Classical Heisenberg spins on the lattice of corner-sharing octahedra, with J₁ and J₂

The infinite lattice of corner-sharing octahedra consists of the integer points (x, y, z) with exactly one odd coordinate, with metric R² = x² + y² + z². Each site has a classical unit vector S in three dimensions, and H = Σ J Sᵢ·Sⱼ, counting each pair once, with couplings labelled by symmetry class.

class | R² | example | pairs per site
1 | 2 | (1,0,0) to (0,1,0) | 4
2 | 4 | (0,1,0) to (2,1,0), ends share 2 class-1 neighbours | 2

Bound the ground-state energy per site, E₀, for (J₁, J₂) = (4, −1), (10, 11), (1, 1) and (20, 3).

Upper bounds given as decimals are rounded up. Gaps come from the printed bounds.

The Luttinger–Tisza method relaxes |S| = 1 on every site to ⟨|S|²⟩ = 1 on average. The energy is then a quadratic form in Fourier modes, so E₀ ≥ min λ(k), where λ is the lowest eigenvalue of Λ = ½ Σ J e^(ik·r), summed over the separations r from one sublattice to another. Here k·r = ux + vy + wz, and the sublattices are those of (0,0,1), (0,1,0) and (1,0,0). The nonzero upper entries are
Λ₁₁ = J₂(cos 2u + cos 2v)
Λ₁₂ = 2J₁ cos v cos w
Λ₁₃ = 2J₁ cos u cos w
Λ₂₂ = J₂(cos 2u + cos 2w)
Λ₂₃ = 2J₁ cos u cos v
Λ₃₃ = J₂(cos 2v + cos 2w)

Symmetric points of the zone, with some exact eigenvalues, are:
k₁ = (0°, 0°, 0°): 2J₂ − 2J₁ (×2), 4J₁ + 2J₂
k₂ = (90°, 0°, 0°): −2J₁, 2J₁, 2J₂
k₃ = (90°, 90°, 0°): −2J₂, 0 (×2)
k₄ = (90°, 90°, 90°): −2J₂ (×3)

For (4, −1), in terms of each class's mean C = ⟨Sᵢ·Sⱼ⟩, the energy per site is E = 16C₁ − 2C₂ ≥ −18. A squared sum of the spins a, b, c, … of a cluster is never negative, and averaging it over the cluster's symmetry images constrains these means. Brackets give the classes of its pairs.
On the equilateral triangle a (1,0,0), b (0,1,0), c (0,0,1) [all pairs in class 1], ⟨|a + b + c|²⟩ = 3 + 6C₁, so L₁ = 1 + 2C₁ ≥ 0. So E + 10 = 8L₁ + 2(1 − C₂) ≥ 0.
In floating point, λ = −10, −8, 0, 2 at the symmetric points. The least found is −10, at k₁.
Coplanar spins at azimuth k·r + φ on the site at r (one φ for each sublattice), with k = (0°, 0°, 0°), φ = (0°, −120°, 120°), all at polar angle 90° (as whenever none is given), have C = (−1/2, 1) and E = −10. So E₀ = −10. Relative to the size of the upper bound, the gaps were 80% (bonds) and 0 (squares). The lower bound used only ⟨|S|²⟩ = 1, so it holds for every mode. The uniform mode has eigenvalue 14, so at magnetization M, E ≥ −10 + 24M², and a field h ≥ 48, which adds −hM, saturates the spins.

For (10, 11), E = 40C₁ + 22C₂ ≥ −62.
On the square a (1,0,0), b (0,1,0), c (2,1,0), d (1,2,0) [ab, ac, bd, cd in class 1; ad, bc in 2], ⟨|a + b + c + d|²⟩ = 4 + 8C₁ + 4C₂, so L₂ = 1 + 2C₁ + C₂ ≥ 0. So E + 22 = 20L₂ + 2(1 + C₂) ≥ 0.
Here λ = 2, −20, −22, −22 at the symmetric points. The least found is −22, at k₃ and k₄.
Collinear spins with k = (90°, 90°, 90°), φ = (0°, 0°, 0°) have C = (0, −1) and E = −22. So E₀ = −22. The gaps were 182% (bonds) and 0 (squares).

For (1, 1), E = 4C₁ + 2C₂ ≥ −6. Better, E + 2 = 2L₂ ≥ 0.
Here λ = 0, −2, −2, −2 at the symmetric points. The least found is −2, at k₂, k₃ and k₄.
Collinear spins with k = (90°, 90°, 90°), φ = (0°, 180°, 0°) have C = (0, −1) and E = −2. So E₀ = −2. The gaps were 200% (bonds) and 0 (squares).

For (20, 3), E = 80C₁ + 6C₂ ≥ −86. Better, E + 40 = 34L₁ + 6L₂ ≥ 0.
Here λ = −34, −40, −6, −6 at the symmetric points. The least found is −40, at k₂.
Coplanar spins with k = (180°, 0°, 0°), φ = (0°, 120°, 60°) have C = (−1/2, 1) and E = −34. Coplanar spins with k = (90°, 0°, 0°), φ = (180°, 0°, 180°) and polar angles (117.7°, 117.7°, 0°) have C = (−0.499176, 0.477385) and E ≤ −37.0697. Noncoplanar spins, optimized in the 24-site cell with periods (4,0,0), (0,4,0), (0,0,4) (directions not listed), have C = (−1/2, 0) and E = −40. So E₀ = −40. The gaps were 115% (bonds) and 0 (squares).